Error bounds on the spatial extent of AsP

AsP has a bond of 2.00 Å, with z pointing from As to P. Ĥ is the Coulomb Hamiltonian of 10 electrons (38 more are frozen) in 8 orbitals: 10σ² 11σ² 12σ² 5π⁴ of Hartree–Fock (RHF) in cc-pVTZ, and the 3 virtual combinations closest to the STO-3G space. Its rounded integrals define a finite-basis problem, not the continuum one. Energies are in mEh, with totals counted from E(RHF) = −2574.988 Eh. The Fock levels are 10σ −879 (52% on As), 11σ −607 (51% on P), 12σ −392 (51% on As), 5π −355 (51% on As), 6π 94 (51% on P) and 13σ 406 (52% on P). Percentages are uncertified weights of orbitals on atoms and, below, of vectors in excitations i → a of the RHF determinant (only the largest are listed).

ψ is the lowest of 328 ¹A₁ states (in C₂v), and A is the spatial extent, Σr² over the 10 active electrons, about the centre of nuclear charge (in a₀²). Operators are projected on these states. Atomic orbitals are the valence STO-3G functions, projected on the active orbitals and Löwdin-orthogonalized. Enclose ⟨A⟩ in ψ from the means E, a and standard deviations σ, Δ of Ĥ, A in trial states φ: configuration interaction truncated by excitation rank. A sharp floor under the second level may be used. Bounds are rounded outwards. Widths are taken from the printed bounds; other table entries, intermediate steps and diagnostics use unrounded values.

As an exception, ratios quoted in the text come from the printed numbers. Bounds on sin θ are rounded up, and the worst-case cos θ down.

The one-electron matrix of A has the rounded eigenvalues 3.34, 6.09, 7.46 (×2), 10.03, 11.41 (×2), 17.99. Filling the unrounded ones from either end with 5 pairs gives A₋ = 68.7 ≤ A ≤ A₊ = 116.6. Shell by shell, RHF gives 2×5.754 (10σ) + 2×11.650 (11σ) + 2×12.475 (12σ) + 4×9.653 (5π) ≈ 98.37. The determinant's Δ² = 2×3.46² (11σ → 13σ) + 4×1.96² (5π → 6π) + 2×1.81² (12σ → 13σ) + … ≈ 6.78², and its σ² = 306² is 39% 5π² → 6π², 28% 12σ 5π → 6π 13σ and 9.7% 10σ 5π → 6π 13σ. The second ¹A₁ level (95% 5π → 6π), rounded down, is β = 123. A verified Cholesky factorization of Ĥ − β plus a rank-one term proves that only ψ lies below it (this step needs the whole matrix, and is not timed below).

Write ψ = φ cos θ + χ sin θ, with χ ⊥ φ. Any admixture of levels above β adds to the spread of φ's energy, so (Temple, Eckart) tan θ ≤ σ/(β − E), which for CISD is 113.2/(123 + 80.4): at worst, sin θ = 0.487 and cos θ = 0.8734. If B ⪰ 0 has mean b in φ, Cauchy–Schwarz gives ⟨B⟩ ≥ ⟨ψ|B|φ⟩²/b ≥ (b cos θ − Δ sin θ)²/b for a positive bracket (Weinhold). Here a = 98.17 and Δ = 6.116. For B = A − 68.7 the bracket is 29.47×0.8734 − 6.116×0.487 = 22.76, so ⟨A⟩ ≥ 68.7 + 22.76²/29.47 ≈ 86.2. For B = 116.6 − A the bracket is 18.43×0.8734 − 6.116×0.487 = 13.12, so ⟨A⟩ ≤ 116.6 − 13.12²/18.43 ≈ 107.3.

The same steps for each trial state, with the milliseconds taken to find it, give:
φ | dimension | ms | E | σ | a | Δ | sin θ ≤ | lower | upper
RHF | 1 | <0.1 | 0.0 | 306 | 98.37 | 6.78 | 0.928 | 69.4 | A₊
CISD | 44 | 0.3 | −80.4 | 113 | 98.17 | 6.12 | 0.487 | 86.2 | 107.3
CISDT | 127 | 0.4 | −81.4 | 103 | 98.12 | 6.11 | 0.452 | 87.4 | 106.4
CISDTQ | 251 | 2 | −87.8 | 22.2 | 98.09 | 6.01 | 0.105 | 96.5 | 99.6
CISDTQ5 | 309 | 3 | −87.9 | 16.0 | 98.08 | 6.01 | 0.0758 | 97.0 | 99.1

Every interval contains the RHF value, 98.37, so the direction of the correlation shift is not decided. The width at CISDTQ5 is 7.3 times 0.287, the distance from RHF's 98.369 to the uncertified true 98.082.

Diagonalization (uncertified) gives E₀ = −87.98 and ⟨A⟩ = 98.082, and locates the slack. For some of the trial states, the table compares the bound on sin θ that an exact E₀ would allow with the true value, and then shows what the error χ is made of and how much it changes ⟨A⟩:
φ | E − E₀ | Eckart's √((E − E₀)/(β − E₀)) | true sin θ | χ | unsigned cosine of χ and (A − a)φ | linear term, sin 2θ ⟨χ, Aφ⟩ | ⟨A⟩ − a
CISD | 7.6 | 0.20 | 0.075 | 75% quadruples | 0.076 | −0.069 | −0.086
CISDT | 6.5 | 0.18 | 0.070 | 86% quadruples | 0.031 | −0.027 | −0.040
CISDTQ | 0.21 | 0.032 | 0.0099 | 56% 6-fold excitations | 0.058 | −0.0069 | −0.0074
CISDTQ5 | 0.12 | 0.024 | 0.0076 | 97% 6-fold excitations | 0.010 | −0.00092 | −0.0012

At CISDT, the bound on sin θ is 6.5 times the truth: it allows for an error only 211 above E₀, while the root-mean-square excitation is 1470. For CISDT, (A − a)φ is 86% singles and χ mainly quadruples, and taking the two as parallel overstates the linear term 32-fold.

With CISDTQ5's sin θ ≤ 0.0758, other observables are bounded too:
observable | range | RHF | a | Δ | lower | upper
As–P π bond order, ½(u†v + v†u) summed over spin, for their atomic p_x orbitals u and v | [−1, 1] | 1 | 0.92 | 0.341 | 0.85 | 0.97
valence s population of P, the number of electrons in that atomic orbital | [0, 2] | 1.81 | 1.81 | 0.409 | 1.74 | 1.88

Varying As–P, with new orbitals, CISDTQ5 gives:
As–P | β − E | σ | sin θ ≤ | range | a | Δ | lower | upper
1.70 Å | 281 | 8.48 | 0.0302 | [63.6, 101.3] | 85.70 | 4.45 | 85.41 | 85.99
2.00 Å | 211 | 16.0 | 0.0758 | [68.7, 116.6] | 98.1 | 6.01 | 97.0 | 99.1
2.30 Å | 163 | 27.1 | 0.165 | [75.1, 134] | 111.9 | 7.53 | 108.5 | 115.0
2.70 Å | 127 | 45.4 | 0.337 | [85.6, 160.4] | 132.6 | 9.56 | 121.3 | 141.5
3.20 Å | 104 | 66.1 | 0.535 | [101, 203] | 162 | 12.0 | 134 | 184

So ⟨A⟩ rises at each step up to 2.70 Å.